Temple and Schur bounds for V₄ as a centred triangle

Sites 1, 2, 4 are V³⁺ (s = 1); site 3 is V⁴⁺ (s = 1/2). H = Σ J Sᵢ·Sⱼ over 6 bonds (model values, cm⁻¹):
J = 24 on 2–3, 2–4
J = 22 on 1–4
J = 20 on 1–2, 1–3, 3–4
Bound E(S), the lowest energy of total spin S, and find the ground state's spin.

Bounds are rounded outwards (lower ones down, upper ones up), and the squared elements w and the terms of Schur's sum are rounded up. Errors and differences come from the printed numbers.

With S(…) summing spins, H is H₀ = 20 S₃·S₄ + 24 S₂·S(3,4) + 20 S₁·S(2,3,4) plus V = 2 S₁·S₄. If S(3,4) and S(2,3,4) have spins a and b, H₀ has Kambe's levels ε = −2 a(a+1) + 2 b(b+1) + 10 S(S+1) − 71.5. Also 2 S₁·S₄ ≥ −2×1×(1 + 1) = −4.

By Weyl, a sector's nth level is at least its nth ε − 4; ρ is this bound for n = 2. Its first Kambe state has ⟨H⟩ = η ≥ E, where each bond of V adds J × projection factors × the dot product of the groups it joins. V's squared elements w to other states follow from 6j symbols, and only nonzero ones are listed. Temple gives E ≥ η − Σw/(ρ − η) if η < ρ. The Schur complement gives E ≥ L if L < ρ and Σ w/(ε − 4 − L) ≤ η − L.

S = 1/2, 4 multiplets: (a, b) = (3/2, 1/2) at ε = −70, (1/2, 1/2) at −64, (3/2, 3/2) at −64, (1/2, 3/2) at −58.
  η = −70 + 2×(10/9)×(−1) = −650/9, between −72.2223 and −72.2222, and ρ = −68.
  To (1/2, 1/2) at −64: w = 2²×32/81 < 1.581
  To (3/2, 3/2) at −64: w = 2²×20/81 < 0.9877
  To (1/2, 3/2) at −58: w = 2²×1/81 < 0.04939
  Temple: E ≥ −72.2223 − 2.61809/4.2222 ≥ −72.843.
  Schur: L = −72.766 works, as 1.581/4.766 + 0.9877/4.766 + 0.04939/10.766 ≤ 0.3318 + 0.2073 + 0.0046 = 0.5437 ≤ 0.5437.

S = 3/2, 5 multiplets: (a, b) = (3/2, 1/2) at ε = −40, (1/2, 1/2) at −34, (3/2, 3/2) at −34, (1/2, 3/2) at −28, …
  η = −40 + 2×(10/9)×(1/2) = −350/9, between −38.8889 and −38.8888, and ρ = −38.
  To (1/2, 1/2) at −34: w = 2²×8/81 < 0.3951
  To (3/2, 3/2) at −34: w = 2²×50/81 < 2.47
  To (1/2, 3/2) at −28: w = 2²×5/162 < 0.1235
  Temple: E ≥ −38.8889 − 2.9886/0.8888 ≥ −42.252.
  Schur: L = −40.204 works, as 0.3951/2.204 + 2.47/2.204 + 0.1235/8.204 ≤ 0.1793 + 1.1207 + 0.0151 = 1.3151 ≤ 1.3151.

Diagonalization certifies −72.5465 ≤ E(1/2) ≤ −72.5464. Errors from that upper end, relative to η − E ≈ −72.2222 + 72.5464 = 0.3242, with Schur and Ritz keeping the lowest Kambe states exactly:
  Weyl: ≥ −74 (448%)
  Temple: ≥ −72.843 (91%)
  1 state: ≥ −72.766 (68%), ≤ −72.2222 (100%)
  3 states: ≥ −72.5503 (1.2%), ≤ −72.524 (6.9%)
Second-order perturbation theory, −72.2222 − 1.581/6 − 0.9877/6 − 0.04939/12 ≈ −72.654, is too low by 33% of η − E.

For other spins Weyl gives E(5/2) ≥ 12 from (3/2, 3/2), E(7/2) ≥ 92 from (3/2, 5/2). So S = 1/2 is lowest, by between −40.204 + 72.5464 = 32.3424 and −38.8888 + 72.5465 = 33.6577 cm⁻¹.